A particle in a wavy disc with the harmonics 1 and 2

A hard wall follows (ρ cos t, ρ sin t), with ρ = 1 + 0.2 cos t − 0.15 cos 2t. Bound the lowest eigenvalue λ of the continuum −∇² inside.

Bounds, including those on the sums u and v, are rounded outwards (lower ones down, upper ones up). Percentages come from the printed bounds.

The area is 1.03125π, so Faber–Krahn gives λ ≥ 5.607. In polar coordinates, these two sums solve −∇²ψ = k²ψ exactly, for k = 2.39 and 2.46:

u = J₀(2.39r) + 0.51 J₁(2.39r) cos θ − 0.44 J₂(2.39r) cos 2θ + 0.1 J₃(2.39r) cos 3θ − 0.26 J₄(2.39r) cos 4θ
v = J₀(2.46r) + 0.6 J₁(2.46r) cos θ − 0.44 J₂(2.46r) cos 2θ + 0.09 J₃(2.46r) cos 3θ − 0.25 J₄(2.46r) cos 4θ

Along the part of the wall that symmetry doesn't repeat, with each term rounded to three decimals and left out if that gives zero:

t | r | u on the wall | v on the wall
0° | 1.050 | −0.053 + 0.252 − 0.197 + 0.022 − 0.019 = 0.005 | −0.089 + 0.285 − 0.201 + 0.021 − 0.021 = −0.005
15° | 1.063 | −0.069 + 0.240 − 0.172 + 0.016 − 0.010 = 0.005 | −0.104 + 0.270 − 0.176 + 0.015 − 0.011 = −0.006
30° | 1.098 | −0.108 + 0.205 − 0.102 + 0.011 = 0.006 | −0.143 + 0.229 − 0.103 + 0.012 = −0.005
45° | 1.141 | −0.155 + 0.156 − 0.018 + 0.026 = 0.009 | −0.188 + 0.173 − 0.017 + 0.027 = −0.005
60° | 1.175 | −0.188 + 0.104 + 0.105 − 0.027 + 0.014 = 0.008 | −0.221 + 0.114 + 0.106 − 0.026 + 0.015 = −0.012
75° | 1.182 | −0.195 + 0.053 + 0.183 − 0.020 − 0.014 = 0.007 | −0.227 + 0.058 + 0.184 − 0.019 − 0.015 = −0.019
90° | 1.150 | −0.164 + 0.208 − 0.026 = 0.018 | −0.197 + 0.211 − 0.028 = −0.014
105° | 1.078 | −0.086 − 0.063 + 0.174 + 0.016 − 0.011 = 0.030 | −0.121 − 0.071 + 0.177 + 0.016 − 0.011 = −0.010
120° | 0.975 | 0.039 − 0.136 + 0.092 + 0.019 + 0.008 = 0.022 | 0.003 − 0.156 + 0.095 + 0.018 + 0.008 = −0.032
135° | 0.859 | 0.194 − 0.207 + 0.010 + 0.010 = 0.007 | 0.160 − 0.241 + 0.009 + 0.010 = −0.062
150° | 0.752 | 0.342 − 0.257 − 0.067 + 0.003 = 0.021 | 0.311 − 0.302 − 0.070 + 0.003 = −0.058
165° | 0.677 | 0.445 − 0.282 − 0.100 − 0.005 − 0.002 = 0.056 | 0.418 − 0.334 − 0.104 − 0.005 − 0.002 = −0.027
180° | 0.650 | 0.482 − 0.288 − 0.108 − 0.007 − 0.003 = 0.076 | 0.456 − 0.342 − 0.113 − 0.007 − 0.004 = −0.010

A fine grid with a bound on the second derivative proves u ≥ 0.0046 and v ≤ −0.0041 on the whole wall. As v(0) = 1, a nodal domain of v lies inside, so λ ≤ 2.46² = 6.0516. If u were negative somewhere inside, that nodal domain would have the level 2.39², and so by Faber–Krahn an area of at least 1.012π. For r ≤ 0.15, |Jₘ(x)| ≤ (x/2)ᵐ/m! gives u ≥ J₀(0.3585) − 0.099 > 0. The remaining area 1.00875π is too small. So u is positive, and by Barta λ ≥ 2.39² = 5.7121. Linear programs for the coefficients, which must leave a margin for the gaps in the grid, give:

highest order | lower | upper | gap/upper | time
0 | 4.1 | 13.7 | 70% | 0.3 s
1 | 4.37 | 7.61 | 43% | 0.5 s
2 | 5.63 | 6.12 | 8.0% | 0.4 s
4 | 5.76 | 5.99 | 3.8% | 0.6 s
7 | 5.830 | 5.916 | 1.5% | 0.8 s
11 | 5.860 | 5.886 | 0.44% | 1.1 s
17 | 5.8687 | 5.8765 | 0.13% | 1.7 s

The best lower bound, 5.8687, beats Faber–Krahn by 4.7%.